Lowest energy at 5 flux quanta per cell in a hexagonal lattice with plane group p6mm

A spinless charge in the infinite plane has H = (−i∇ − A)² + V, with

V = −0.3 C₁ + 0.2 C₂
C₁ = cos 2x + cos 2y + cos(2x − 2y)
C₂ = cos(3x − 2y) + cos(3x − y) + cos(2x − 3y) + cos(2x + y) + cos(x − 3y) + cos(x + 2y)

The coordinates are the phases bᵢ·r of the cell's reciprocal basis, so ∇² = ∂x² + ∂x∂y + ∂y², with energies in units of ħ²b₁²/2m. Reciprocal vectors G = (h, j) have integer entries, and |G|² = h² + hj + j². Lengths are in units of 1/b₁. The field B = curl A is uniform, and B times the cell's area is 2π × 5. Bound the bottom E₀ of the spectrum.

Bounds are rounded outwards (lower ones down, upper ones up) unless marked ≈, and the factors exp(−X/2) and √(1 − exp(−X)) below are rounded up. Percentages come from the printed numbers.

The cell's area is 4π²/√0.75, so B ≈ 0.68916, and without V the Landau levels are (2n + 1)B. Term by term V ≥ −(0.3×3 + 0.2×6) = −2.1, and subdividing the cell proves V ≥ v = −1.31. Hence E₀ ≥ B + v ≥ −0.621. By the diamagnetic inequality, E₀ is also at least its value with no field, which plane waves put above −0.054. To mix the two, let K = (−i∇ − A)² ≥ B and write H = 0.7K + (0.3K + V). The bracket is at least the bottom of −0.3∇² + V, which plane waves put above −0.218. So E₀ ≥ 0.7B − 0.218 ≥ 0.264, better than either.

Let P project on the lowest Landau level. It turns a wave exp(iG·r) into exp(−X/2) times a unitary, with X = |G|²/2B. These are the waves of V and V²:

wave | G² | sum of coefficients' sizes ≤ | X | exp(−X/2) ≤
C₁ | 4 | 3 | 2.90 | 0.235
C₂ | 7 | 6 | 5.08 | 0.079
C₃ = cos x + cos y + cos(x − y) | 1 | 3 | 0.726 | 0.696
C₄ = cos(2x − y) + cos(x − 2y) + cos(x + y) | 3 | 3 | 2.18 | 0.337
C₅ = cos 3x + cos 3y + cos(3x − 3y) | 9 | 3 | 6.53 | 0.039
C₆ = cos(4x − 2y) + cos(2x − 4y) + cos(2x + 2y) | 12 | 3 | 8.71 | 0.013
C₇ = cos(4x − 3y) + cos(4x − y) + cos(3x − 4y) + cos(3x + y) + cos(x − 4y) + cos(x + 3y) | 13 | 6 | 9.43 | 0.009
C₈ = cos 4x + cos 4y + cos(4x − 4y) | 16 | 3 | 11.6 | 0.004
C₉ = cos(5x − 3y) + cos(5x − 2y) + cos(3x − 5y) + cos(3x + 2y) + cos(2x − 5y) + cos(2x + 3y) | 19 | 6 | 13.8 | 0.002
C₁₀ = cos(5x − 4y) + cos(5x − y) + cos(4x − 5y) + cos(4x + y) + cos(x − 5y) + cos(x + 4y) | 21 | 6 | 15.2 | 0.001
C₁₁ = cos 5x + cos 5y + cos(5x − 5y) | 25 | 3 | 18.1 | 0.001
C₁₂ = cos(6x − 3y) + cos(3x − 6y) + cos(3x + 3y) | 27 | 3 | 19.6 | 0.001
C₁₃ = cos(6x − 4y) + cos(6x − 2y) + cos(4x − 6y) + cos(4x + 2y) + cos(2x − 6y) + cos(2x + 4y) | 28 | 6 | 20.3 | 0.001

So ‖PVP‖ ≤ 0.9×0.235 + 1.2×0.079 = 0.3063. Each wave leaks out of the level with amplitude √(1 − exp(−X)), so the squared coupling to higher levels is at most (0.9×0.973 + 1.2×0.997)² ≤ 4.294. It's also at most ‖PV²P‖, and
V² = 0.255 + 0.09 C₁ + 0.04 C₂ − 0.08 C₃ − 0.08 C₄ − 0.12 C₅ + 0.13 C₆ − 0.06 C₇ + 0.085 C₈ − 0.06 C₉ − 0.02 C₁₀ + 0.04 C₁₁ + 0.04 C₁₂ + 0.02 C₁₃
makes that at most 0.255 + 0.27×0.235 + 0.24×0.079 + 0.24×0.696 + 0.24×0.337 + 0.36×0.039 + 0.39×0.013 + 0.36×0.009 + 0.255×0.004 + 0.36×0.002 + 0.12×0.001 + 0.12×0.001 + 0.12×0.001 + 0.12×0.001 ≤ 0.610. The two blocks of H are at least B − 0.3063 ≥ 0.3828 and 3B + v ≥ 0.7574. The 2×2 matrix with that diagonal and squared coupling 0.61 gives E₀ ≥ −0.234, which is no improvement. From above, the level's Gaussian state damps each wave by exp(−X). Centred at (0, 1)π, where C₁ ≈ 3.00 and C₂ ≈ −2.00, it gives E₀ ≤ 0.638.

The unitaries for (1, 0) and (0, 1) commute up to exp(±2πi × 1/5), so they reduce to 5×5 clock and shift matrices, times phases exp(iθ₁) and exp(iθ₂). Now let P keep N levels. At each θ, Ritz's method gives an upper bound. Any E < (2N + 1)B + v is a lower one if no eigenvalue falls below it on subtracting [PV²P − (PVP)²]/[(2N + 1)B + v − E] (Schur). The best state's energy is stationary in θ, so a grid of half-spacing δ misses it by at most ½Σ|V(G)|(|h| + |j|)²δ² ≈ 13.6δ², an allowance that the lower bounds include.

N | (2N + 1)B + v | E₀ ≥ | E₀ ≤ | width/(B − E₀) | allowance for θ | time
1 | 0.76 | 0.082 | 0.575 | 275% | 0.0018 | 0.7 s
2 | 2.14 | 0.403 | 0.565 | 91% | 0.0018 | 1.4 s
4 | 4.89 | 0.494 | 0.529 | 20% | 0.0018 | 2.1 s
8 | 10.41 | 0.5077 | 0.5121 | 2.5% | 0.0018 | 3.6 s
20 | 26.95 | 0.5082 | 0.5101 | 1.1% | 0.0018 | 17 s

So 0.5082 ≤ E₀ ≤ 0.5101, and the lattice lowers the energy by between 0.1790 and 0.1810. The table's percentages take B − E₀ as 0.1790. The lowest level's upper bound alone finds 64% of the proved 0.1790. At other fields:

flux quanta | B | E₀ | B − E₀
0 | 0 | [−0.054, −0.053] | [0.053, 0.054]
3 | 0.4135 | [0.288, 0.289] | [0.124, 0.126]
5 | 0.68916 | [0.5082, 0.5101] | [0.1790, 0.1810]
10 | 1.3783 | [1.027, 1.028] | [0.350, 0.352]